Heat-bath dynamics of the paths of a 4-state Markov chain

A doubly infinite sequence of the letters a, b, c, d is a stationary Markov chain, whose transition matrix is [[2,1,1,0], [2,1,1,0], [1,0,2,1], [1,0,1,2]]/4. At rate 1 each site is redrawn given all the others. Bound the generator's gap Δ in equilibrium.

All bounds are rounded outwards (lower ones down, upper ones up). The percentage width comes from the printed bounds, as does the percentage after “at least”, which is rounded down.

Minus the generator is H = Σhᵢ, with projectors hᵢ = 1 − (conditional average over site i). In each context, with a dot for that site, the odds of a:b:c:d are
4:2:1:0 in a·a b·a
2:1:0:0 in a·b b·b
2:1:2:0 in a·c b·c
2:0:2:1 in c·a
1:0:4:1 in c·c
0:0:1:1 in c·d
2:0:1:2 in d·a
1:0:2:2 in d·c
0:0:1:4 in d·d
Elsewhere its value is forced.
The moves connect all fillings of 2 or more sites, so only constants are invariant.

Path coupling gives Δ ≥ κ if a one-site difference between two copies always heals faster, by κ, than it spreads. The same update rule extends to forbidden configurations, so the copies may pass through those. The difference heals at rate 1, and spreads at the total variation by which it shifts a neighbour's law. When the site beyond is a, b, c, d, that is:
difference | left | right | worst total
a/b | 1/7, 1/7, 3/5, 3/5 | 0, 0, 0, 0 | 3/5
a/c | 9/35, 9/35, 4/15, 1/5 | 16/35, 1/3, 13/30, 1/2 | 23/30
a/d | 6/7, 6/7, 2/5, 2/5 | 16/35, 1/3, 2/5, 4/5 | 58/35
b/c | 2/5, 2/5, 5/6, 4/5 | 16/35, 1/3, 13/30, 1/2 | 4/3
b/d | 1, 1, 1, 1 | 16/35, 1/3, 2/5, 4/5 | 9/5
c/d | 3/5, 3/5, 1/3, 2/5 | 1/5, 0, 4/15, 3/10 | 9/10
So κ = 1 − 9/5 = −4/5, which fails.

H² is H plus anticommutators, and only nearby ones can be negative. They obey {hᵢ,hⱼ} ≥ −c(hᵢ + hⱼ), with c the largest canonical correlation below 1 between the two sites, given the rest. The leading cases, one for each nonzero value:
context | joint weights | c²
a··a | [[8,4,2,0], [4,2,1,0], [2,0,2,1], [0,0,0,0]] | 0.278
a··c | [[4,2,4,0], [2,1,2,0], [1,0,4,1], [0,0,0,0]] | 6/25
a··d | [[0,0,2,0], [0,0,1,0], [0,0,2,2], [0,0,0,0]] | 3/10
c··a | [[4,2,1,0], [0,0,0,0], [4,0,4,2], [2,0,1,2]] | 1050x² − 397x + 18 = 0, x = 0.325
c··b | [[2,1,0,0], [0,0,0,0], [2,0,0,0], [1,0,0,0]] | 1/5
c··c | [[2,1,2,0], [0,0,0,0], [2,0,8,2], [1,0,2,2]] | 4500x² − 1475x + 77 = 0, x = 0.263
c··d | [[0,0,1,0], [0,0,0,0], [0,0,4,4], [0,0,1,4]] | 11/60
d··a | [[4,2,1,0], [0,0,0,0], [2,0,2,1], [4,0,2,4]] | 4375x² − 1675x + 72 = 0, x = 0.334
d··c | [[2,1,2,0], [0,0,0,0], [1,0,4,1], [2,0,4,4]] | 1875x² − 625x + 31 = 0, x = (25 + √253)/150
d··d | [[0,0,1,0], [0,0,0,0], [0,0,2,2], [0,0,2,8]] | 11/50
So c ≤ 0.578: H² ≥ (1 − 2c)H has coefficient −0.156 and fails.

The transfer matrix on a, b, c, d is [[2,1,1,0], [2,1,1,0], [1,0,2,1], [1,0,1,2]]/4. From x(4x − 1)(2x − 1)(x − 1) = 0 its top eigenvalue is 1, with left vector (9, 3, 8, 4) and right (1, 1, 1, 1). So P(aa) = 3/16, P(ab) = 3/32, P(ac) = 3/32, P(ba) = 1/16, P(bb) = 1/32, P(bc) = 1/32, P(ca) = 1/12, P(cc) = 1/6, P(cd) = 1/12, P(da) = 1/24, P(dc) = 1/24, P(dd) = 1/12.

Upper bounds. A test function Σₓe^(ikx)uₓ gives Δ ≤ f/S, its Dirichlet form over its variance, per site. Below, [w] is 1 where the string w occurs and 0 elsewhere. For u = [b] − [d] at k = 0, f sums probability × rate × |change|² over one direction of each move that contributes: (b→a)a 1/16 × 4/7 × 1; (b→a)b 1/32 × 2/3 × 1; (b→a)c 1/32 × 2/5 × 1; (d→a)a 1/24 × 2/5 × 1; a(c→b)a 3/128 × 2/7 × 1; a(c→b)c 3/64 × 1/5 × 1; b(c→b)a 1/128 × 2/7 × 1; b(c→b)c 1/64 × 1/5 × 1; c(d→a)c 1/48 × 1/6 × 1; c(d→c)a 1/48 × 2/5 × 1; c(d→c)c 1/48 × 2/3 × 1; c(d→c)d 1/24 × 1/2 × 1; d(d→a)c 1/48 × 1/5 × 1; d(d→c)a 1/48 × 1/5 × 1; d(d→c)c 1/48 × 2/5 × 1; d(d→c)d 1/24 × 1/5 × 1. S is the Fourier sum of the covariances at all distances. The best few distinct bounds from each length of string, with k the best multiple of π/2 or π/3 for each u:
u | mean | covariance at distance 0, 1, … | k | S | f | Δ ≤
[d] | 1/6 | 5/36, 1/18, 7/288 | 0 | 37/108 | 127/1440 | 0.258
[a] − [d] | 5/24 | 287/576, 107/576, 7/72 | 0 | 2185/1728 | 131/420 | 0.247
[b] − [c] | −5/24 | 239/576, 71/576, 13/288 | 0 | 1417/1728 | 757/2520 | 0.367
[b] − [d] | −1/24 | 167/576, 65/576, 1/18 | 0 | 1273/1728 | 0.179 | 0.243
[cc] | 1/6 | 5/36, 1/18, 1/72 | 0 | 31/108 | 149/720 | 447/620
[dd] | 1/12 | 11/144, 5/144, 1/72 | 0 | 85/432 | 19/240 | 171/425
Optimizing u on 2, 3, 4, 5 sites (8, 24, 72, 216 parameters, 0.1 s) gives Δ ≤ 0.1376, 0.13482, 0.13464, 0.13462 at k = 0.

Lower bounds. Let εₘ be the least nonzero level of m consecutive terms with the worst fixed boundary. Terms more than 1 apart commute, so their products are ≥ 0, and ‖h‖ ≤ 1. Squaring the block and adding its translates, as Knabe did, then gives Δ ≥ (mεₘ − 1)/(m − 1). Gosset and Mozgunov's weights j(m + 1 − j) on the terms give (35/32)(ε₅ − 1/7) at m = 5. A semidefinite program also finds a γ for which H² − γH splits into positive m-term pieces and positive distant products, so Δ ≥ γ.
m | largest matrix | εₘ ≥ | that boundary | Knabe | Gosset–Mozgunov | unknowns in the program | γ | seconds
2 | 9 | 0.4224 | d…a | none | none | 28 | 0.0841 | 0.05
3 | 27 | 0.2973 | d…a | none | none | 352 | 0.1310 | 0.1
4 | 81 | 0.2396 | d…a | none | 0.0471 | 3484 | 0.13397 | 8
5 | 243 | 0.2081 | d…a | 0.0101 | 0.0713 | – | not run | 0.2

So 0.13397 ≤ Δ ≤ 0.13462, a width of 0.48% of the upper bound. The level ε₅ exceeds Δ by at least 54%.